Temple's bound with a proved gap for a 12-site piece of the triangular lattice in the Hubbard model

The sites, with one orbital each, lie on a triangular grid:

       1   2
 3   4   5   6   7
   8       9  10  11
            12

The 20 nearest-neighbour bonds are 1–2, 3–4–5–6–7, 9–10–11, 1–4, 1–5, 2–5, 2–6, 3–8, 4–8, 5–9, 6–9, 6–10, 7–10, 7–11, 9–12 and 10–12. The Hamiltonian is H = −Σ tᵢⱼhᵢⱼ + U Σ nᵢ↑nᵢ↓, where hᵢⱼ = Σσ (c†ᵢσ cⱼσ + h.c.) hops along a bond. The hopping tᵢⱼ is 0.5 on 2–6, and 1 on the other bonds, with U = 6.

With four electrons and total spin 0, this finite lattice model has 1,716 multiplets, with energies E₀ ≤ E₁ ≤ …. We bound E₀ from both sides, using only products of the Hamiltonian with vectors.

Bounds are rounded outwards: lower ones (including Temple's ρ) down, and upper ones (the mean energies) up. Differences and percentages come from the printed numbers.

Temple's inequality says that a state with mean energy m and variance σ² gives E₀ ≥ m − σ²/(ρ − m), provided that m < ρ ≤ E₁. It follows from ⟨(H − E₀)(H − ρ)⟩ ≥ 0. A Ritz value for E₁ is an upper bound, so it can't serve as ρ. But the repulsion is positive, so no level Eⱼ falls as U grows, and at U = 0 all are known. The one-electron levels are −3.7005, −2.6653, −1.6043, −1.0064, −0.1948, 0.4596, 0.8210, 1, 1.3584, 1.5512, 1.8988 and 2.0822. Listing their occupations from the lowest up, the free singlets begin:

level | occupations | energy
E₀ | 22 | −12.7316
E₁ | 211 | −11.6706
E₂ | 2101 | −11.0727
E₃ | 121 | −10.6354
E₄ | 202 | −10.6096
E₅ | 21001 | −10.2611

The free E₁ gives ρ = −11.671, but at U = 6 the best trial state has m = −11.3642028, which is above it. So start from E₃ ≥ −10.636 and raise U in steps, with the start and the steps planned from the numerical low spectrum up to the final U. Eⱼ ≥ x means that at most j levels lie below x, so finding i of them in a window under x leaves at most j − i below the window, there and at all larger U. Residuals verify each value to 10⁻⁴ (0.03 s in all, without the planning).

U | known | eigenvalues found below that | conclusion
1.35 | E₃ ≥ −10.636 | −10.64195 | E₂ ≥ −10.643
3.3 | E₂ ≥ −10.643 | −10.6470 | E₁ ≥ −10.648

So ρ = −10.648 is valid at U = 6, whereas such a chain from E₂ is estimated to end near −11.09. The trial states are Lanczos vectors grown from the free ground singlet, which has Σ⟨nᵢ↑nᵢ↓⟩ = 0.0390 + 0.0117 + 2×0.0074 + 0.0714 + 0.0679 + 0.0415 + 0.0225 + 0.0307 + 0.0866 + 0.0081 + 0.0066 = 0.4008, and so m ≈ −12.7316 + 6×0.4008. The tridiagonal matrix begins with −10.33, 1.04, 6.83, 1.08, 0.91 on its diagonal and 3.33, 4.03, 9.20, 4.68 beside it. Lehmann's bound is Temple's for the vector of the same Krylov space that makes it highest. Widths are shares of the 1.04 that m gains in all.

Lanczos steps | m ≥ E₀ | σ² | ρ − m | Temple | width | Lehmann | width
0 | −10.326 | 11.1 | −0.322 | no bound | – | no bound | –
1 | −11.231 | 1.118 | 0.583 | −13.15 | 185% | −13.01 | 171%
2 | −11.297 | 0.327 | 0.649 | −11.81 | 49% | −11.68 | 37%
3 | −11.341 | 0.126 | 0.693 | −11.53 | 18% | −11.46 | 11%
4 | −11.3546 | 0.0480 | 0.7066 | −11.423 | 6.6% | −11.396 | 4.0%
6 | −11.3625 | 0.00835 | 0.7145 | −11.375 | 1.2% | −11.3691 | 0.63%
8 | −11.3638 | 0.00182 | 0.7158 | −11.3664 | 0.25% | −11.3651 | 0.13%
10 | −11.364109 | 0.000483 | 0.716109 | −11.36479 | 0.065% | −11.36438 | 0.026%
12 | −11.364185 | 0.000122 | 0.716185 | −11.36436 | 0.017% | −11.364250 | 0.0063%
15 | −11.3642028 | 0.0000040 | 0.7162028 | −11.364209 | 0.00060% | −11.364207 | 0.00040%

Taking E₀ ≈ −11.3642028, after three steps the upper bound is off by 0.023 and Temple's by 0.17. The inequality allows the admixed states to sit at ρ, 0.716 above E₀, while their typical excitation energy σ²/(m − E₀) is 0.126/0.023 ≈ 5.5. The numerical E₁ ≈ −10.192 in place of ρ would narrow Temple's last bracket by a factor of 1.64. Temple's last bound is −11.364209, and Lehmann's best gives −11.364207 ≤ E₀ ≤ −11.3642028. This singlet is nondegenerate, with the next at least 0.7162028 higher.